Bound states of a waveguide junction with four leads

· A B · · · ·
· · C D · · ↑
· E F G H I J
· K · · ↓ · ↓
← L · · · · ·

A to L are unit squares. Each arrow continues its row or column to infinity. With hard walls, bound the eigenvalues λₙ of −∇² below the continuum.

Bounds are rounded outwards (lower ones down, upper ones up). Gaps and binding energies come from the printed numbers.

The leads are 1 wide, so the continuum's edge is π² = 9.869604. Cutting off the leads and separating these pieces, with Neumann conditions on all sides that aren't entirely wall, can only lower any level that lies below the edge:

piece | size | hard on | levels/π²
A | 1×1 | left, bottom, top | too high: (1/2)² + 1 = 5/4
BCF | 1×3 | bottom, top | 0 + (1/3)² = 1/9; 0 + (2/3)² = 4/9; too high: 0 + 1 = 1
DG | 1×2 | bottom, top | 0 + (1/2)² = 1/4; too high: 0 + 1 = 1
E | 1×1 | left, top | (1/2)² + (1/2)² = 1/2; too high: (1/2)² + (3/2)² = 5/2
H | 1×1 | top | 0 + (1/2)² = 1/4; too high: 1 + (1/2)² = 5/4
I | 1×1 | bottom, top | too high: 0 + 1 = 1
J | 1×1 | right | (1/2)² + 0 = 1/4; too high: (1/2)² + 1 = 5/4
K | 1×1 | left, right | too high: 1 + 0 = 1
L | 1×1 | right, bottom | (1/2)² + (1/2)² = 1/2; too high: (1/2)² + (3/2)² = 5/2

With seven values below 1, at most seven levels lie there. Hard walls around CDFG (2×2, with 1/2) prove at least one.

Cut each lead off. A hard wall at the cut raises the levels. A Robin wall with the coefficient κ = √(t − ε), where t is that lead's threshold, can only lower any level that lies below the energy ε. With ε at the edge, finite elements (Lehmann–Goerisch from below, Ritz from above) bracket the count:

lead kept, in widths | Robin levels ≥ | hard levels ≤ | count | time
0 | 4.234, 6.059, 6.661, 8.140, 8.998, 9.307, 11.42 | 4.289, 8.782, 8.869, 10.41 | 3 to 6 | 0.4 s
1/2 | 4.268, 7.332, 7.781, 8.643, 9.091, 9.423, 11.40 | 4.273, 7.945, 8.637, 8.813, 9.499, 10.19 | 5 to 6 | 0.5 s
3/2 | 4.270, 7.590, 8.093, 8.735, 9.172, 9.510, 10.44 | 4.271, 7.622, 8.152, 8.757, 9.233, 9.669, 11.46 | 6 | 0.6 s

Putting ε at each level gives the lower bounds below, and trial tails that decay at the rate κ give the upper ones. Binding is the edge minus the upper bound.

n | κ | lower | upper | binding/edge | gap/binding
1 | 2.366 | 4.27029 | 4.27032 | 56.7% | 0.00054%
2 | 1.504 | 7.60592 | 7.60603 | 22.9% | 0.0049%
3 | 1.321 | 8.12170 | 8.12183 | 17.7% | 0.0074%
4 | 1.059 | 8.74618 | 8.74633 | 11.4% | 0.013%
5 | 0.8186 | 9.19896 | 9.19914 | 6.79% | 0.027%
6 | 0.5503 | 9.56635 | 9.56660 | 3.07% | 0.083%

So exactly six levels lie below the edge. The maps give the trial probabilities in percent (uncertified), with the sign of ψ, or ± where both signs matter.

n = 1, with under 1% in the leads:
<1  1  ·  ·  ·  ·
 · 26 21  ·  ·  ·
 1 25 25  1 <1 <1
<1  ·  ·  ·  ·  ·
<1  ·  ·  ·  ·  ·

n = 2, with 15% in the leads:
 <1  −1   ·   ·   ·   ·
  ·  −4  ±1   ·   ·   ·
 −1  −2  +8 +36 +14 +18
 <1   ·   ·   ·   ·   ·
 <1   ·   ·   ·   ·   ·

n = 3, with 22% in the leads:
 <1  +2   ·   ·   ·   ·
  ·  +3  ±1   ·   ·   ·
 +1  +2  −7 −13  +7 +42
 <1   ·   ·   ·   ·   ·
 <1   ·   ·   ·   ·   ·

n = 4, with 5% in the leads:
 −2  −8   ·   ·   ·   ·
  ·  −8  −4   ·   ·   ·
+26 +15  ±1  <1  <1  <1
+18   ·   ·   ·   ·   ·
+13   ·   ·   ·   ·   ·

n = 5, with 13% in the leads:
 +7 +28   ·   ·   ·   ·
  · +15  ±1   ·   ·   ·
 <1  −3  −7  +7  +1  −1
 +5   ·   ·   ·   ·   ·
+12   ·   ·   ·   ·   ·

n = 6, with 30% in the leads:
 −1  −2   ·   ·   ·   ·
  ·  ±2  +6   ·   ·   ·
−12 −10  +6  −4  −1  <1
 ±4   ·   ·   ·   ·   ·
+22   ·   ·   ·   ·   ·